Density-matrix bounds for H₂CAs as the C–As bond stretches, (7e, 6o)

The model geometry is planar C2v, with these bond lengths in Å: C–As 1.77; each C–H 1.10. Angle: H1–C–H2 115°. From there C–As is set to r = 1.5, 1.77, 2.1, 2.6, 3, 3.5 and 4.4 Å, the pieces moving rigidly. At each point H is the Coulomb Hamiltonian of 7 electrons in the 6 natural orbitals of a ²B₂ CASSCF/cc-pVDZ solution, with 17 inner orbitals (9 a₁, 1 a₂, 3 b₁, 4 b₂) kept full. This finite model is defined by its integrals in double precision, and its lower bounds say nothing about the continuum.

Orbitals at 1.77 Å (C2v labels; main atomic weights):
1 (a₁): As 4s
2 (a₁): σ(C–As); As 4p 46%, C 2p 36%
3 (b₁): π(C–As); As 4p 50%, C 2p 49%
4 (b₂): As 4p
5 (b₁): π*(C–As); C 2p 50%, As 4p 50%
6 (a₁): σ*(C–As); As 4p 47%, C 2p 22%

E(r) is H's lowest doublet eigenvalue, in millihartree (mEh) from −2273.145 hartree. The correlation energy will mean its depth below Φ, the high-spin determinant of these orbitals with most weight in that state. How do the lower bounds hold up along this path, and what do they prove about its shape?

Energy bounds are rounded outwards (lower ones down, upper ones up). The gaps and percentages that follow come from the printed numbers, and are rounded up where marked ≤.

⟨H⟩ is linear in the one- and two-electron density matrices (the moments), so its minimum under conditions that every state obeys is a lower bound, here certified in interval arithmetic. The minimizing moments are called the optimum. With annihilators a, occupations n = a†a and their total N, ⟨B†B⟩ ≥ 0 for any linear combination B of monomials aa (D), a†a† (Q) or a†a (G). For aaa (T1) or a†aa (T2), the three-electron terms cancel in ⟨B†B + BB†⟩ ≥ 0. With S_z = S = 1/2, the sum rules are ⟨X(N↑ − 4)⟩ = ⟨X(N↓ − 3)⟩ = ⟨XS₊⟩ = 0 for X = 1 or a†a.

Full CI gives the trial state Ψ (²B₂), which is numerically exact, so the gaps below are the lower bounds' own slack.
r | natural occupations | weight of Φ | correlation energy | E ≤
1.5 Å | 1.99 1.98 1.94 1.00 0.07 0.02 | 0.95 | 47.2 | 20.069
1.77 Å | 1.99 1.97 1.88 1.00 0.13 0.03 | 0.91 | 64.0 | −64.241
2.1 Å | 2.00 1.94 1.74 1.00 0.27 0.06 | 0.82 | 93.2 | −41.312
2.6 Å | 2.00 1.79 1.39 1.00 0.61 0.21 | 0.55 | 159 | 20.904
3 Å | 2.00 1.55 1.17 1.00 0.83 0.45 | 0.34 | 226 | 47.053
3.5 Å | 2.00 1.28 1.06 1.00 0.94 0.72 | 0.21 | 303 | 57.699
4.4 Å | 2.00 1.08 1.01 1.00 0.99 0.92 | 0.14 | 391 | 60.858
At 2.6 Å, 3 Å, 3.5 Å and 4.4 Å, Φ is a poor reference. It may lie well above the Hartree–Fock determinant, which would make the relative gaps there look smaller.

Lower bounds, with each gap as a share of the correlation energy:
r | DQ | DQG | DQG+T1 | DQG+T1+T2
1.5 Å | −75.5 (202%) | 16.75 (7.0%) | 18.999 (2.3%) | 20.012 (0.12%)
1.77 Å | −197.5 (208%) | −68.58 (6.8%) | −65.962 (2.7%) | −64.390 (0.23%)
2.1 Å | −247 (221%) | −47.36 (6.5%) | −43.86 (2.7%) | −41.680 (0.39%)
2.6 Å | −313 (210%) | 14.97 (3.7%) | 18.70 (1.4%) | 20.513 (0.25%)
3 Å | −366 (183%) | 42.64 (2.0%) | 46.122 (0.41%) | 46.896 (0.069%)
3.5 Å | −412 (155%) | 56.078 (0.53%) | 57.509 (0.063%) | 57.682 (0.0056%)
4.4 Å | −466 (135%) | 60.723 (0.035%) | 60.847 (0.0028%) | 60.857 (≤ 0.00026%)
mean seconds | 0.07 | 0.1 | 0.3 | 1.4

Next is the DQG optimum, uncertified. An eigenvalue is the least value of a condition's mean square over B with coefficients of norm 1 (– if above −10⁻⁵).
r | DQG gap | largest difference from Ψ's occupations | T1 eigenvalue | T2 eigenvalue | gap closed by T1
1.5 Å | 3.319 | 0.0066 | −0.0033 | −0.0048 | 68%
1.77 Å | 4.339 | 0.013 | −0.0044 | −0.0064 | 60%
2.1 Å | 6.048 | 0.016 | −0.011 | −0.014 | 58%
2.6 Å | 5.934 | 0.036 | −0.021 | −0.031 | 63%
3 Å | 4.413 | 0.032 | −0.034 | −0.053 | 79%
3.5 Å | 1.621 | 0.042 | −0.038 | −0.059 | 88%
4.4 Å | 0.135 | 0.014 | −0.051 | −0.092 | 92%

At 1.77 Å, Ψ has the leading weights |222100⟩ 0.915, |220120⟩ 0.046, |211111⟩ 0.014 (digits are occupations of that point's natural orbitals, in order). The DQG optimum violates T1, for example on orbitals 2 [σ(C–As)], 3 [π(C–As)], 5 [π*(C–As)] and 6 [σ*(C–As)]. Take B₁ = a₆↓a₅↓a₂↑ and B₂ = a₅↓a₅↑a₃↓ (braces are anticommutators).
rounded mean of | Ψ | DQG
{B₁†, B₁} = n₂↑n₅↓n₆↓ + (1−n₂↑)(1−n₅↓)(1−n₆↓) = 1 − n₂↑ − n₅↓ − n₆↓ + n₂↑n₅↓ + n₂↑n₆↓ + n₅↓n₆↓ | 0.0038 | 0.0045
{B₂†, B₂} = n₃↓n₅↑n₅↓ + (1−n₃↓)(1−n₅↑)(1−n₅↓) | 0.0023 | 0.0004
{B₁†, B₂} = −[n₅↓ + (1−n₅↓)]a†₂↑a†₆↓a₅↑a₃↓ = −a†₂↑a†₆↓a₅↑a₃↓ | 0.0019 | 0.0032
In the last column the cross term's size exceeds the Cauchy–Schwarz limit √(0.0045×0.0004) = 0.0013. For B = B₁ − 2B₂, ⟨B†B + BB†⟩ = 0.0045 + 4×0.0004 − 4×0.0032 = −0.0067, against 0.0054 in Ψ. Alone, this 2×2 block gives E ≥ −68.55, closing 0.7% of the gap.

That optimum also violates T2, for example on orbitals 1 [As 4s], 4 [As 4p] and 5 [π*(C–As)]. Take B₁ = a†₁↑a₅↓a₄↓ and B₂ = a†₅↑a₄↓a₁↓.
rounded mean of | Ψ | DQG
{B₁†, B₁} = (1−n₁↑)n₄↓n₅↓ + n₁↑(1−n₄↓)(1−n₅↓) = n₁↑ − n₁↑n₄↓ − n₁↑n₅↓ + n₄↓n₅↓ | 0.9300 | 0.9250
{B₂†, B₂} = n₁↓n₄↓(1−n₅↑) + (1−n₁↓)(1−n₄↓)n₅↑ | 0.0016 | 0.0003
{B₁†, B₂} = [n₄↓ + (1−n₄↓)]a†₅↑a†₅↓a₁↓a₁↑ = a†₅↑a†₅↓a₁↓a₁↑ | −0.0272 | −0.0381
In the last column the cross term's size exceeds the Cauchy–Schwarz limit √(0.9250×0.0003) = 0.0167. For B = B₁ + 16B₂, ⟨B†B + BB†⟩ = 0.9250 + 256×0.0003 − 32×0.0381 = −0.2174, against 0.4692 in Ψ. Alone, this 2×2 block gives E ≥ −68.56, closing 0.5% of the gap.

At 2.1 Å, where the DQG gap is largest in mEh, Ψ has the leading weights |222100⟩ 0.816, |220120⟩ 0.093, |221110⟩ 0.045. The DQG optimum violates T1, for example on orbitals 2 [σ(C–As)], 4 [As 4p] and 6 [σ*(C–As)]. Take B₁ = a₄↓a₂↓a₂↑ and B₂ = a₆↓a₄↑a₂↓.
rounded mean of | Ψ | DQG
{B₁†, B₁} = n₂↑n₂↓n₄↓ + (1−n₂↑)(1−n₂↓)(1−n₄↓) = 1 − n₂↑ − n₂↓ − n₄↓ + n₂↑n₂↓ + n₂↑n₄↓ + n₂↓n₄↓ | 0.0475 | 0.0544
{B₂†, B₂} = n₂↓n₄↑n₆↓ + (1−n₂↓)(1−n₄↑)(1−n₆↓) | 0.0064 | 0.0011
{B₁†, B₂} = −[n₂↓ + (1−n₂↓)]a†₂↑a†₄↓a₆↓a₄↑ = −a†₂↑a†₄↓a₆↓a₄↑ | −0.0147 | −0.0184
In the last column the cross term's size exceeds the Cauchy–Schwarz limit √(0.0544×0.0011) = 0.0077. For B = B₁ + 2B₂, ⟨B†B + BB†⟩ = 0.0544 + 4×0.0011 − 4×0.0184 = −0.0148, against 0.0143 in Ψ. Alone, this 2×2 block gives E ≥ −47.27, closing 1.5% of the gap.

That optimum also violates T2, for example on orbitals 2 [σ(C–As)], 5 [π*(C–As)] and 6 [σ*(C–As)]. Take B₁ = a†₅↓a₆↓a₂↓ and B₂ = a†₅↑a₆↓a₂↑.
rounded mean of | Ψ | DQG
{B₁†, B₁} = n₂↓(1−n₅↓)n₆↓ + (1−n₂↓)n₅↓(1−n₆↓) = n₅↓ − n₂↓n₅↓ + n₂↓n₆↓ − n₅↓n₆↓ | 0.0076 | 0.0028
{B₂†, B₂} = n₂↑(1−n₅↑)n₆↓ + (1−n₂↑)n₅↑(1−n₆↓) | 0.0055 | 0.0017
{B₁†, B₂} = −[n₆↓ + (1−n₆↓)]a†₂↓a†₅↑a₅↓a₂↑ = −a†₂↓a†₅↑a₅↓a₂↑ | −0.0035 | −0.0060
In the last column the cross term's size exceeds the Cauchy–Schwarz limit √(0.0028×0.0017) = 0.0022. For B = B₁ + B₂, ⟨B†B + BB†⟩ = 0.0028 + 0.0017 − 2×0.0060 = −0.0075, against 0.0061 in Ψ. Alone, this 2×2 block gives E ≥ −47.27, closing 1.5% of the gap.

At 4.4 Å, Ψ has the leading weights |211111⟩ 0.165, |222100⟩ 0.144, |220120⟩ 0.138. The DQG optimum violates T1, for example on orbitals 2 [σ(C–As)], 3 [π(C–As)], 5 [π*(C–As)] and 6 [σ*(C–As)]. Take B₁ = a₃↓a₂↓a₂↑ and B₂ = a₆↓a₅↓a₂↑.
rounded mean of | Ψ | DQG
{B₁†, B₁} = n₂↑n₂↓n₃↓ + (1−n₂↑)(1−n₂↓)(1−n₃↓) = 1 − n₂↑ − n₂↓ − n₃↓ + n₂↑n₂↓ + n₂↑n₃↓ + n₂↓n₃↓ | 0.330 | 0.404
{B₂†, B₂} = n₂↑n₅↓n₆↓ + (1−n₂↑)(1−n₅↓)(1−n₆↓) | 0.055 | 0.014
{B₁†, B₂} = [n₂↑ + (1−n₂↑)]a†₂↓a†₃↓a₆↓a₅↓ = a†₂↓a†₃↓a₆↓a₅↓ | −0.110 | −0.127
In the last column the cross term's size exceeds the Cauchy–Schwarz limit √(0.404×0.014) = 0.075. For B = B₁ + 3B₂, ⟨B†B + BB†⟩ = 0.404 + 9×0.014 − 6×0.127 = −0.232, against 0.165 in Ψ. Alone, this 2×2 block gains next to nothing.

One point's lower bound and another's upper bound enclose E(4.4 Å) − E(1.77 Å), which the trial energies put at 125.099.
conditions | at least | at most | width over that
DQG | 60.723 − (−64.241) = 124.964 | 60.858 − (−68.58) = 129.438 | 3.6%
DQG+T1 | 60.847 − (−64.241) = 125.088 | 60.858 − (−65.962) = 126.82 | 1.4%
DQG+T1+T2 | 60.857 − (−64.241) = 125.098 | 60.858 − (−64.390) = 125.248 | 0.12%
DQG proves that 1.77 Å is the lowest of these points in this orbital space, whereas DQ cannot rule out 1.5 Å, 2.1 Å, 2.6 Å, 3 Å, 3.5 Å or 4.4 Å.